Rotating before bounding: an Ising model with Dzyaloshinskii–Moriya terms on a triangle

Each site has a spin ½ with Pauli matrices X, Y, Z, and a string is a product of these. Enclose the lowest eigenvalue E₀ of
  H = Z₁Z₂ + Z₁Z₃ + Z₂Z₃ + 2X₁Z₂ − 2Z₁X₂ + 2X₁Z₃ − 2Z₁X₃ + 2X₂Z₃ − 2Z₂X₃

Bounds, including intermediate ones, are rounded outwards (lower ones down, upper ones up). Percentages come from the rounded numbers as printed.

A sum Σ aP of mutually anticommuting strings squares to Σ a², so it is at least −√(Σ a²). Splitting the terms into such groups,
  −2Z₁X₂ + Z₁Z₂ + 2X₁Z₃ ≥ −√(4 + 1 + 4) = −3
  2X₁Z₂ − 2Z₁X₃ + 2X₂Z₃ ≥ −√(4 + 4 + 4) = −2√3
  −2Z₂X₃ + Z₂Z₃ ≥ −√(4 + 1) = −√5
  Z₁Z₃ ≥ −1
and E₀ ≥ −4 − 2√3 − √5 ≥ −9.7002.

A unitary U = exp(iθG/2) keeps the spectrum but changes this bound, so G and θ can be chosen to improve it. A string P that anticommutes with G becomes U†PU = cP + i·sPG, where c = cos θ and s = sin θ. G = Y₁Z₂X₃ with c = 0.6, s = −0.8 sends
  Z₁Z₂ → 0.6Z₁Z₂ − 0.8X₁X₃, Z₂Z₃ → 0.6Z₂Z₃ + 0.8Y₁Y₃, 2X₁Z₂ → 1.2X₁Z₂ + 1.6Z₁X₃, −2Z₁X₃ → −1.2Z₁X₃ + 1.6X₁Z₂
and gives H′ = 0.6Z₁Z₂ − 0.8X₁X₃ + Z₁Z₃ + 0.6Z₂Z₃ + 0.8Y₁Y₃ + 2.8X₁Z₂ + 0.4Z₁X₃ − 2Z₁X₂ + 2X₁Z₃ + 2X₂Z₃ − 2Z₂X₃.
G = Y₁Z₂Z₃ with c = 0.96, s = 0.28 sends
  0.6Z₁Z₂ → 0.576Z₁Z₂ + 0.168X₁Z₃, Z₁Z₃ → 0.96Z₁Z₃ + 0.28X₁Z₂, 0.8Y₁Y₃ → 0.768Y₁Y₃ − 0.224Z₂X₃, 2.8X₁Z₂ → 2.688X₁Z₂ − 0.784Z₁Z₃, 2X₁Z₃ → 1.92X₁Z₃ − 0.56Z₁Z₂, 2X₂Z₃ → 1.92X₂Z₃ + 0.56Y₁Y₂, −2Z₂X₃ → −1.92Z₂X₃ − 0.56Y₁Y₃
and gives H″ = 0.016Z₁Z₂ + 2.088X₁Z₃ − 0.8X₁X₃ + 0.176Z₁Z₃ + 2.968X₁Z₂ + 0.6Z₂Z₃ + 0.208Y₁Y₃ − 2.144Z₂X₃ + 0.4Z₁X₃ − 2Z₁X₂ + 1.92X₂Z₃ + 0.56Y₁Y₂.
G = Z₁Y₂X₃ with c = 0.6, s = −0.8 sends
  0.016Z₁Z₂ → 0.0096Z₁Z₂ − 0.0128X₂X₃, −0.8X₁X₃ → −0.48X₁X₃ + 0.64Y₁Y₂, 0.176Z₁Z₃ → 0.1056Z₁Z₃ + 0.1408Y₂Y₃, −2.144Z₂X₃ → −1.2864Z₂X₃ + 1.7152Z₁X₂, −2Z₁X₂ → −1.2Z₁X₂ − 1.6Z₂X₃, 0.56Y₁Y₂ → 0.336Y₁Y₂ + 0.448X₁X₃
and gives H‴ = 0.0096Z₁Z₂ − 0.0128X₂X₃ + 2.088X₁Z₃ − 0.032X₁X₃ + 0.976Y₁Y₂ + 0.1056Z₁Z₃ + 0.1408Y₂Y₃ + 2.968X₁Z₂ + 0.6Z₂Z₃ + 0.208Y₁Y₃ − 2.8864Z₂X₃ + 0.5152Z₁X₂ + 0.4Z₁X₃ + 1.92X₂Z₃.

Grouping again,
  0.5152Z₁X₂ + 0.6Z₂Z₃ + 0.208Y₁Y₃ ≥ −0.818
  2.968X₁Z₂ + 0.4Z₁X₃ + 1.92X₂Z₃ ≥ −3.558
  0.0096Z₁Z₂ − 0.032X₁X₃ + 0.1408Y₂Y₃ ≥ −0.145
  0.976Y₁Y₂ − 0.0128X₂X₃ − 2.8864Z₂X₃ + 2.088X₁Z₃ + 0.1056Z₁Z₃ ≥ −3.696
so E₀ ≥ −8.217.

For an upper bound, use the original H and take the state (unnormalized, with Z = 1 on ↑):
  |↑↑↑⟩ + 5|↑↑↓⟩ + 6|↑↓↓⟩ + 2|↓↑↑⟩ − 4|↓↓↑⟩ + 4|↓↓↓⟩ on sites 1, 2 and 3, with ⟨X₁Z₂⟩ = ⟨X₁Z₃⟩ = −22/49, ⟨Z₁X₂⟩ = 38/49, ⟨Z₁Z₂⟩ = 9/49, ⟨Z₁X₃⟩ = ⟨Z₂X₃⟩ = 3/7, ⟨Z₁Z₃⟩ = −32/49, ⟨X₂Z₃⟩ = −38/49, ⟨Z₂Z₃⟩ = 8/49
This gives ⟨H⟩ = 9/49 − 32/49 + 8/49 + 2·(−22/49) − 2·(38/49) + 2·(−22/49) − 2·(3/7) + 2·(−38/49) − 2·(3/7) = −339/49 ≤ −6.9183.

Hence −8.217 ≤ E₀ ≤ −6.9183, a gap of 19% of the trial energy's depth below the spectrum's mean (at 0). Numerically (uncertified) E₀ ≈ −6.9248, so the lower bound has over 99% of the slack.